Searching for the best lower bound from a fixed number of operators: 6 electrons in 6 orbitals of the cation C1C[OH+]1 with its C2–H6 and C2–H7 bonds stretched to 1.60 Å

The cation C₂H₅O⁺ (SMILES C1C[OH+]1, with its heavy atoms numbered from the left), with its C2–H6 and C2–H7 bonds stretched from 1.09 to 1.60 Å. Bond lengths in Å: C2–O 1.44. We keep 6 electrons in 6 localized RHF/6-31G orbitals, and freeze the other 18. Filled in the mean field: 1 = p(O), 2 = σ(C2–H7), 3 = σ(C2–H6). Empty: 4 = σ*(C2–H7), 5 = σ*(C2–H6), 6 = σ*(C2–O).

Let a_p and b_p remove an up and a down electron from orbital p, and E_pq = a_p†a_q + b_p†b_q. Then H = Σ h_pq E_pq + ½ Σ (pq|rs) (E_pq E_rs − δ_qr E_ps) is defined by these rounded integrals, with h_pq = h_qp and (pq|rs) = (qp|rs) = (rs|pq). Any others are set to zero. That can drop small repulsion integrals. With that and the rounding, this H is only a model of the active space. Energies are in millihartree.
h11 = −2750, h22 = −2595, h33 = −2603, h44 = −2106, h55 = −2084, h66 = −2415, h12 = −96, h13 = −84, h14 = 2, h15 = 1, h16 = −113, h23 = −142, h24 = −336, h25 = 5, h26 = −28, h34 = −14, h35 = −336, h36 = −34, h45 = 22, h46 = −29, h56 = −20
(11|11) = 674, (11|22) = 286, (11|33) = 287, (11|44) = 277, (11|55) = 274, (11|66) = 518, (22|22) = 563, (22|33) = 350, (22|44) = 539, (22|55) = 328, (22|66) = 419, (33|33) = 571, (33|44) = 334, (33|55) = 540, (33|66) = 426, (44|44) = 571, (44|55) = 313, (44|66) = 400, (55|55) = 574, (55|66) = 397, (66|66) = 633
(14|14) = 9, (16|16) = 83, (23|23) = 18, (24|24) = 162, (25|25) = 18, (26|26) = 30, (34|34) = 17, (35|35) = 161, (36|36) = 33, (45|45) = 15, (46|46) = 23, (56|56) = 22
(11|12) = 11, (11|13) = 9, (11|14) = −32, (11|15) = −21, (11|16) = −94, (11|24) = 66, (11|25) = −11, (11|26) = 32, (11|35) = 63, (11|36) = 35, (11|45) = −20, (11|46) = 30, (11|56) = 25, (22|14) = 24, (22|16) = 57, (22|23) = 28, (22|24) = 32, (22|25) = −20, (22|34) = 31, (22|35) = 92, (22|36) = −17, (22|56) = −20, (33|15) = 18, (33|16) = 58, (33|23) = 17, (33|24) = 95, (33|25) = 30, (33|26) = −18, (33|34) = −13, (33|35) = 40, (33|46) = −22, (44|14) = 25, (44|16) = 52, (44|23) = 18, (44|24) = −23, (44|25) = −21, (44|34) = 28, (44|35) = 89, (44|36) = −11, (44|56) = −15, (55|15) = 19, (55|16) = 51, (55|24) = 89, (55|25) = 31, (55|26) = −12, (55|34) = −16, (55|35) = −25, (55|46) = −16, (66|12) = 16, (66|13) = 15, (66|14) = −9, (66|16) = 20, (66|23) = 22, (66|24) = 130, (66|25) = −9, (66|26) = 16, (66|35) = 129, (66|36) = 20, (66|45) = −29, (66|46) = 8, (66|56) = 10
(12|24) = 15, (12|26) = 11, (12|46) = 9, (13|35) = 11, (13|36) = 11, (13|56) = 8, (14|16) = 16, (15|16) = 12, (16|24) = 27, (16|35) = 28, (16|46) = −9, (23|24) = 19, (23|25) = 9, (23|34) = 14, (23|35) = 23, (23|45) = 8, (24|35) = 45, (24|45) = −18, (25|26) = −8, (25|35) = −14, (25|45) = 12, (26|36) = 15, (26|46) = 24, (34|36) = −8, (34|45) = 11, (35|45) = −16, (35|46) = −8, (36|46) = 8, (36|56) = 24

E₀ is the lowest energy of this finite-basis H for 6 electrons with total spin 0. ⟨H⟩ is linear in the moments γ_pq = ⟨E_pq⟩ and Γ(pq|rs) = ⟨E_pq E_rs⟩ − δ_qr γ_ps, the spin-free one- and two-electron reduced density matrices (RDMs). As H is real, we can take the state to be real, with γ_pq = γ_qp and Γ(pq|rs) = Γ(rs|pq) = Γ(qp|sr). Minimizing ⟨H⟩ over all values of the moments that meet a chosen set of necessary conditions is a semidefinite program, and gives a lower bound (the variational 2-RDM method, or bootstrap).

Our operators are the excitations E_pq, the triplet excitations M_pq = √6 b_p†a_q, the singlet pairs S_pq = b_q a_p + b_p a_q, the triplet pairs T_pq = √6 a_q a_p, the hole pairs S† and T†, and c_p = √2 a_p and c†. The square roots only clear fractions. Averaging a state over all directions of its spin leaves γ and Γ unchanged, so we always do so, for trial states too. Then γ and Γ determine the averages of our operators' products. Normal ordering gives
⟨S_pq†S_rs⟩ = Γ(pr|qs) + Γ(ps|qr)
For holes, add 2δ_pq w_rs + 2δ_rs w_pq − δ_ps w_rq − δ_rq w_ps to each Γ(pq|rs), where w = δ − γ.

The N-representability conditions that we impose are:
- Sum rules, two for the number of electrons and one for the total spin: Σ γ_pp = 6, Σ_r Γ(pq|rr) = 5γ_pq and Σ_r Γ(pr|rq) = −γ_pq.
- Box bounds: 0 ≤ γ_pp ≤ 2, 0 ≤ Γ(pp|qq) ≤ 4, and any other γ is within ±1 and Γ within ±2.
- ⟨A†A⟩ ≥ 0 for each single operator A above.
- The square O†O has ⟨O†O⟩ ≥ 0 for every real combination O of the operators in a chosen basis, so that their moment matrix ⟨A†B⟩ is positive semidefinite. It has a block for each type of operator, and the constant 1 counts as type E. Complete blocks give the P (S, T), Q (S†, T†) and G (E, M) conditions.

This H is small enough to diagonalize, so we do that first. To make a trial state, we take the main kets of the exact lowest state, and optimize and round their amplitudes. This trial state, which we don't normalize, gives an upper bound. In its kets, pq creates the singlet pair a_p†b_q† + a_q†b_p†, and pp creates a_p†b_p†.
ψ = 200|11 22 33⟩ − 36|11 33 44⟩ − 35|11 22 55⟩ − 11|22 33 66⟩ − 8|11 22 34⟩ + 7|11 44 55⟩ − 6|11 23 55⟩ − 6|11 24 35⟩ − 5|11 22 35⟩ − 3|11 22 66⟩ − 3|11 33 55⟩ − 3|11 33 66⟩ − 3|16 22 35⟩ − 3|16 24 33⟩ − 2|11 23 44⟩ + 2|11 23 66⟩ − 2|11 24 33⟩ − 2|12 33 44⟩ − 2|13 22 55⟩ + 2|16 22 33⟩ − 2|22 33 46⟩ − 2|22 33 56⟩ + 2|22 55 66⟩ + 2|33 44 66⟩ + |11 22 46⟩ − |11 25 34⟩ + |11 33 56⟩ + |11 34 55⟩ + |16 24 55⟩ + |16 35 44⟩ + |22 35 66⟩ + |24 33 66⟩
Its energy is U ≈ −10506.619, and its correlation energy, counted from its first ket, is 75. The orbitals hold 1.99, 1.93, 1.93, 0.07, 0.07 and 0.01 electrons. By the gap we mean U minus the lower bound, and by a gain or loss a rise or fall of the lower bound. We also solve with complete blocks beforehand, and use that bound and E₀ to judge our progress and decide when to stop.

We start with these operators in the basis:
Complete blocks: E, M
The bound is then −10527.52.

We may add 14 operators, and want the smallest gap. We first choose them greedily. At each step we look for single operators or small groups that would rule out the current minimizer, and shortlist them, mainly by cheap estimates that use ψ. We try each candidate by solving again, and keep the one that raises the bound most per operator. Those that we show or work through are picked afterwards: the winner, and a sample that favours large gains and violations. Choices are made before rounding, and ties or very near ties are broken arbitrarily. Gains, losses and computed bounds follow from the rounded gaps, so a very small gain or loss shows as zero. Moments, matrix entries, weights and other diagnostics are each rounded from unrounded values, so they can disagree in the last digits, or show as zero when small. Numbers are computed in floating point unless they are called proved. Proved bounds are rounded outwards, and the windows between them come from the printed numbers, as do percentages. By the minimizer we mean the optimal moments, taken near their analytic centre if they aren't unique.

The dual solution is a certificate: it writes ⟨H⟩ as the bound plus nonnegative terms, such as weighted squares. A term's slack is its value in ψ, so the slacks add up to the gap and show where the bound, or ψ, falls short. In a tight certificate, an operator's square can therefore have a large weight only if the operator nearly annihilates ψ. A certificate's split into squares isn't unique, so squares that we quote in different places can come from different splits. If a square averages to −v at the minimizer, forcing it up to zero should raise the bound by about kv²/2, where k is its stiffness. A new operator often gains more than that, since it allows other squares too. One extra solve gives the stiffness of every square: 1/k = gᵀ(∇²Φ)⁻¹g, where g is the gradient of that average with respect to the independent moments, and Φ = −μ Σ log det is the interior-point solver's barrier, summed over the blocks and scalar inequalities, at the central path's point with μ = gap/200.

Step 1. The gap is 20.90. We try 12 candidates, and show 8.
Slack in each block or other part of the certificate, leaving out any that rounds to zero: single operators 0.1, E 13.1, M 7.7.
Terms with most slack, taking at most one from each block: the square of E33 + 0.84 E55 − 0.65 E26 − 3.03 + … with weight 53 has 3.1; the square of M36 + 0.6 M26 − 0.52 M12 + 0.46 M66 + … with weight 18 has 2.1.
(a) The minimizer has Γ(34|34) = −0.31 (0.00 in ψ; coefficient 17 in ⟨H⟩, counting every term with this moment), Γ(25|25) = −0.31 (−0.03 in ψ; coefficient 18 in ⟨H⟩), Γ(22|22) = 1.91, Γ(23|23) = 0.01, Γ(24|24) = −0.38, Γ(33|33) = 1.90, Γ(35|35) = −0.38, Γ(44|44) = 0.07, Γ(45|45) = 0.01 and Γ(55|55) = 0.07. For O = S44 + S55 + 0.3 S22 + 0.3 S33,
⟨O†O⟩ = 2Γ(44|44) + 2Γ(55|55) + 0.18Γ(22|22) + 0.18Γ(33|33) + 4Γ(45|45) + 1.2Γ(24|24) + 1.2Γ(34|34) + 1.2Γ(25|25) + 1.2Γ(35|35) + 0.36Γ(23|23) = 0.97 (diagonal) − 1.61 (cross terms) = −0.64, against 0.12 in ψ.
Adding S22, S33, S44 and S55 would give the enlarged matrix the lowest eigenvalue −0.29, whose eigenvector's square has stiffness 71, which suggests a gain of 3.0. They gain 3.74.
(b) The minimizer has Γ(36|36) = −0.21 (−0.03 in ψ; coefficient 33 in ⟨H⟩) and Γ(35|35) = −0.38 (−0.34 in ψ; coefficient 161 in ⟨H⟩). For A = S33†, B = S55† and C = S66†,
⟨A†A⟩ = 4 − 4γ33 + 2Γ(33|33) = 0.161
⟨A†B⟩ = 2Γ(35|35) = −0.76, ⟨B†B⟩ = 4 − 4γ55 + 2Γ(55|55) = 3.82
⟨A†C⟩ = 2Γ(36|36) = −0.43, ⟨B†C⟩ = 2Γ(56|56) = −0.01, ⟨C†C⟩ = 4 − 4γ66 + 2Γ(66|66) = 3.93
So O = A + 0.2B + 0.1C has ⟨O†O⟩ = −0.037, against 0.033 in ψ.
Adding S33†, S55† and S66† would give eigenvalue −0.036 and stiffness 950, so we expect 0.62. They gain 1.03.
Gains from other candidates: S22, S33 and S44 → 1.77; S22, S33 and S55 → 2.23; S11† and S66† → 0.31; S22†, S33†, S44† and S55† → 3.43; S22†, S44† and S55† → 1.79; S33†, S44† and S55† → 1.34.
We keep S22, S33, S44 and S55. To see why S44 and S22 go together, note that S44|11 33 44⟩ = S22|11 22 33⟩. These kets have amplitudes −36 and 200 in ψ, so they cancel in S44 + 0.18 S22. Its square averages to 0.0023 in ψ, against 0.13 for S44 alone. The new certificate has S22 in the square of S44 + 0.46 S55 + 0.22 S22 + 0.14 S33, with weight 31, and its cross terms with S22 supply 27 of the coefficient 162 of Γ(24|24) in ⟨H⟩.

Step 2. The gap is 17.16. We try 24 candidates, and show 9.
(a) The minimizer has Γ(36|36) = −0.20 (−0.03 in ψ; coefficient 33 in ⟨H⟩), Γ(26|26) = −0.19 (−0.03 in ψ; coefficient 30 in ⟨H⟩), Γ(22|22) = 1.91, Γ(23|23) = 0.01, Γ(25|25) = −0.09, Γ(33|33) = 1.90, Γ(35|35) = −0.37, Γ(55|55) = 0.08, Γ(56|56) = −0.002 and Γ(66|66) = 0.025. For O = S66 + 0.8 S55 + 0.3 S33 + 0.1 S22,
⟨O†O⟩ = 2Γ(66|66) + 1.28Γ(55|55) + 0.18Γ(33|33) + 0.02Γ(22|22) + 3.2Γ(56|56) + 1.2Γ(36|36) + 0.4Γ(26|26) + 0.96Γ(35|35) + 0.32Γ(25|25) + 0.12Γ(23|23) = 0.533 (diagonal) − 0.705 (cross terms) = −0.172, against 0.12 in ψ.
Adding S66 would give eigenvalue −0.14 and stiffness 190, so we expect 1.9. It gains 3.16.
(b) The minimizer has Γ(34|54) = −0.012 (0.000 in ψ; coefficient 22 in ⟨H⟩), Γ(24|24) = −0.372 (−0.346 in ψ; coefficient 162 in ⟨H⟩), Γ(23|25) = −0.017, Γ(33|55) = 0.007, Γ(35|53) = 0.003 and Γ(44|44) = 0.077. For O = S35 + S44 + 0.2 S22,
⟨O†O⟩ = [Γ(33|55) + Γ(35|53)] + 2Γ(44|44) + 0.08Γ(22|22) + 4Γ(34|54) + 0.8Γ(23|25) + 0.8Γ(24|24) = 0.010 + 0.154 + 0.153 − 0.048 − 0.014 − 0.298 = −0.043, against 0.016 in ψ.
Adding S35 would give eigenvalue −0.030 and stiffness 360, so we expect 0.16. It gains 0.24.
Gains from other candidates: S11 → 0.33; S24 → 0.22; S46 → 0.13; S11† and S66† → 0.19; S22†, S44† and S66† → 0.47; S33†, S55† and S66† → 0.56; T24, T25 and T35 → 0.21.
We keep S66, which takes a singlet pair from σ*(C2–O). Since S66 takes an electron from the nearly empty σ*(C2–O), it nearly annihilates ψ, and its square averages to only 0.015 there. The new certificate has S66 in the square of S55 + 0.85 S44 + 0.71 S66 + 0.27 S33 + …, with weight 22, and its cross terms with S66 supply 17 of the coefficient 33 of Γ(36|36) in ⟨H⟩.

In tables, O combines the new operators, and perhaps some already in the basis, so that its square has a negative average at the minimizer.

Steps 3 to 11, showing only what we keep:
step | gap | add | O | ⟨O†O⟩ | in ψ | gain
3 | 14.00 | S11 | S44 + 0.8 S66 + 0.2 S22 + 0.13 S11 | −0.032 | 0.032 | 0.71
4 | 13.29 | S35 | S44 + 0.9 S35 + 0.2 S22 + 0.1 S33 | −0.048 | 0.035 | 0.38
5 | 12.91 | S23 | S66 − 0.4 S55 + 0.1 S11 + 0.1 S23 | −0.012 | 0.027 | 0.40
6 | 12.51 | S24 | S24 + 0.9 S55 + 0.2 S33 | −0.039 | 0.019 | 0.49
7 | 12.02 | S56 | S56 − 0.9 S44 − 0.2 S22 | −0.058 | 0.0073 | 0.41
8 | 11.61 | S46 | S46 − 0.8 S55 − 0.2 S33 | −0.058 | 0.018 | 0.30
9 | 11.31 | S34 | S44 − 0.5 S24 + 0.4 S34 − 0.3 S55 + 0.18 S22 + 0.02 S11 | −0.0062 | 0.015 | 0.22
10 | 11.09 | S16 | S16 + S24 + S35 + 0.03 S33 | −0.013 | 0.021 | 0.21
11 | 10.88 | S25 | S55 − 0.9 S35 + 0.5 S25 + 0.4 S56 + 0.17 S33 − 0.05 S23 | −0.0083 | 0.016 | 0.19

With 14 operators added, the bound is −10517.31 and the gap is 10.69.

Later choices can make earlier ones redundant, so we next try swaps. We take out each of the added operators in turn, try up to 20 likely others in its place, and list the best of them. For up to seven rounds we make the best swap, unless it gains very little. After the first round, a table may show only the best swap and a random sample of the others.

Swap 1. The gap is 10.69.
Slack by part: single operators 0.1, E 5.9, M 2.6, S 2.1.
Terms with most slack: the square of E33 + 0.9 E55 + 0.89 E22 − 3.77 + … with weight 215 has 1.6; the square of S66 + 0.43 S44 + 0.42 S55 + 0.26 S16 + … with weight 59 has 1.4; the square of M56 + 0.92 M66 + 0.87 M46 − 0.65 M24 + … with weight 6.5 has 0.7.
take out | gap without it | put in | gap then
S11 | 11.86 | S45 | 11.68
S16 | 10.89 | S13 | 10.77
S22 | 16.49 | S26 | 16.32
S23 | 11.71 | S45 | 11.43
S24 | 11.51 | S13 | 11.38
S25 | 10.88 | S13 | 10.73
S33 | 16.86 | S36 | 16.70
S34 | 10.94 | S13 | 10.79
S35 | 11.52 | S13 | 11.39
S44 | 13.87 | S13 | 13.64
S46 | 11.03 | S13 | 10.91
S55 | 14.28 | S12 | 14.11
S56 | 11.18 | S45 | 11.08
S66 | 15.25 | S45 | 15.07
These swaps would gain very little, if anything, so we stop.

A greedy search favours the blocks that it has already opened. So for each block that lacks more than 6 operators at the start, we also try filling it first, and using the others only once it stops gaining. In both stages we undo any last steps that gain little per operator. These are the operators picked, with the gap after each:
Block S first: we end with the same operators as the greedy search.
Block S† first: S22†, S33†, S44† and S55† → 17.47; S66† → 15.22; S11† → 14.60; S46† → 13.82; S56† → 13.13; S23† → 12.56; S24† → 12.25; S35† → 11.74; S34† → 11.51; S16† → 11.31.
Block T first: we find no operator or small group in it that is worth adding.
Block T† first: we find no operator or small group in it that is worth adding.
We also try a beam search, with a tighter shortlist. It extends each basis by only its most promising candidates, and keeps the best four such bases of each size, counting those with equal gaps as one. It ends with the same operators as the greedy search.

We can also work downwards, by completing blocks and then repeatedly dropping the new operators that the certificate needs least, until few enough are left:
blocks completed | new operators | gap with them all | left after pruning | gap
S | 21 | 10.09 | S11, S16, S22, S23, S24, S25, S33, S34, S35, S44, S46, S55, S56, S66 | 10.69
all | 84 | 6.18 | S11, S22, S23, S33, S55, S66, S11†, S22†, S33†, S44†, S46†, S55†, S56†, S66† | 11.84
We also try completing block S†, block T or block T†, but even that doesn't beat the greedy choice, so we don't prune them.

The greedy choice is still the best that we kept, with a gap of 10.69.

Completing every block, which gives all of P, Q and G, would leave a gap of 6.18. Adding the T1 and T2 conditions as well, ⟨O†O + OO†⟩ ≥ 0 for every cubic O, would leave 1.033.

The sum-of-squares certificate for the conditions that we chose, rounded to rational numbers and verified in exact arithmetic, proves E₀ ≥ −10517.32. These are some of its main squares:
weight | operator | slack
368 | E22 + 0.96 E44 + 0.59 E33 − 3.2 + … | 1.1
246 | E24 + 0.2 E42 + 0.18 E66 + 0.17 E35 + … | 0.6
235 | E33 + 0.96 E55 + 0.22 E16 − 2.01 + … | 0.7
232 | E35 + 0.19 E53 + 0.13 E66 − 0.1 E55 + … | 0.7
56 | S55 − 0.25 S35 + 0.19 S33 + 0.18 S25 + … | 0.4
30 | M24 + 0.63 M44 + 0.42 M22 + 0.24 M34 + … | 0.2
The sum E22 + E44 counts the electrons in σ(C2–H7) and σ*(C2–H7) together, and that number fluctuates much less than its parts: its variance is 0.0073 in ψ, against 0.13 for E22 alone.
Note that E24|11 33 44⟩ = E42|11 22 33⟩. These kets have amplitudes −36 and 200 in ψ, so they cancel in E24 + 0.18 E42. Its square averages to 0.0089 in ψ, against 0.071 for E24 alone.
The sum E33 + E55 counts the electrons in σ(C2–H6) and σ*(C2–H6) together, and that number fluctuates much less than its parts: its variance is 0.0073 in ψ, against 0.12 for E33 alone.

With the trial state, we have proved −10517.32 ≤ E₀ ≤ −10506.61, a window of 10.71, or 14% of ψ's correlation energy. Our earlier diagonalization gave E₀ ≈ −10507.52, so the lower bound is off by 9.80 and the upper by 0.91.